Sums of squares for the chain of ℤ₂ matter and link spins

Each cell n ∈ ℤ has two spins ½, with Pauli matrices (Xₙ, Yₙ, Zₙ) and (X′ₙ, Y′ₙ, Z′ₙ), and

H = Σₙ [−XₙZ′ₙXₙ₊₁ − 0.5 (Zₙ + Z′ₙ) − X′ₙ].

Bound the ground-state energy per cell, e, by writing H as a constant plus squares.

Bounds are rounded outwards (lower ones down, upper ones up), but values after ≈ are rounded to the nearest. Gaps come from the printed numbers, unless stated otherwise.

Term by term, e ≥ −3. Anticommuting terms do better: (−X₁Z′₁X₂ − 0.5Z₁)² = 1.25 and (−X′₁ − 0.5Z′₁)² = 1.25, so e ≥ −√1.25 − √1.25 ≥ −2.237.

A square A†A has a nonnegative mean, and a Pauli string's lies in [−1, 1]. Write ≃ for equality once summed over translates.
A = 8Z₁ − 4X′₁ − 7Z₁Z′₁ has A†A = 129 − 112Z′₁ − 64Z₁X′₁.
B = 7 − 2Z₁ − 4X′₁ − 4X₁Z′₁X₂ has B†B = 85 − 28Z₁ − 56X′₁ + 16Z₁X′₁ − 56X₁Z′₁X₂.
The summand of H is then ≃ (1/224) A†A + (1/56) B†B − 67/32, so e ≥ −67/32 ≈ −2.0938.

A better choice:
C = 3 − 2X′₁ − Z₁Z′₁ − 2X₁Z′₁X₂ has C†C = 18 − 12X′₁ − 6Z₁Z′₁ − 12X₁Z′₁X₂.
D = 1 − Z₁ − Z′₁ + Z₁Z′₁ has D†D = 4 − 4Z₁ − 4Z′₁ + 4Z₁Z′₁.
The summand of H is then ≃ (1/12) C†C + (1/8) D†D − 2, so e ≥ −2.

Matrix-product states of bond dimension χ give e ≤ −1.914 (χ = 2) and −1.915 (χ = 4 to 32). From its unrounded means, the best has ⟨C†C⟩ = 0.55 and ⟨D†D⟩ = 0.31. With their weights these contribute 0.046 + 0.039 = 0.085, which up to rounding is its excess over −2. The best product state found has −1.8786, which puts the correlation energy at about 0.0364. Gaps to −1.915 below are fractions of that.

A semidefinite program finds the best squares built from all strings, of limited length, in a window of sites (ordered 1, 1′, 2, …), with leftover terms of H bounded by their size:

most factors | most sites spanned | window | strings | e ≥ | gap | time
1 | 1 | 4 | 13 | −2.619 | 19× | 0.01 s
1 | 1 | 12 | 37 | −2.619 | 19× | 0.02 s
2 | 2 | 4 | 40 | −1.977 | 170% | 0.02 s
2 | 2 | 10 | 112 | −1.935 | 55% | 0.1 s
2 | 3 | 6 | 100 | −1.940 | 69% | 0.1 s
3 | 3 | 4 | 112 | −1.977 | 170% | 0.05 s
3 | 3 | 6 | 208 | −1.940 | 69% | 0.6 s
2 | 3 | 10 | 184 | −1.926 | 30% | 0.9 s
3 | 4 | 6 | 397 | −1.940 | 69% | 2 s

So −1.926 ≤ e ≤ −1.915. The lower bound comes from the row (2, 3, 10), by a separate certificate that is not printed. The row (2, 2, 10) falls from −1.935 to −1.939 when the squares may not use Xₙ anywhere, −1.937 without YₙX′ₙ, −1.936 without XₙX′ₙ, −1.936 without X′ₙXₙ₊₁, −1.936 without XₙY′ₙ and −1.936 without Y′ₙXₙ₊₁. Dropping XₙZ′ₙ or Z′ₙXₙ₊₁ alone widens its unrounded gap by under 3%. Other strings, which it uses no more than these, were not tested.

uncertified mean | best row's optimum | trial state
XₙZ′ₙXₙ₊₁ | 0.639 | 0.629
Zₙ | 0.547 | 0.548
X′ₙ | 0.673 | 0.681
Z′ₙ | 0.679 | 0.662
ZₙZ′ₙ | 0.293 | 0.288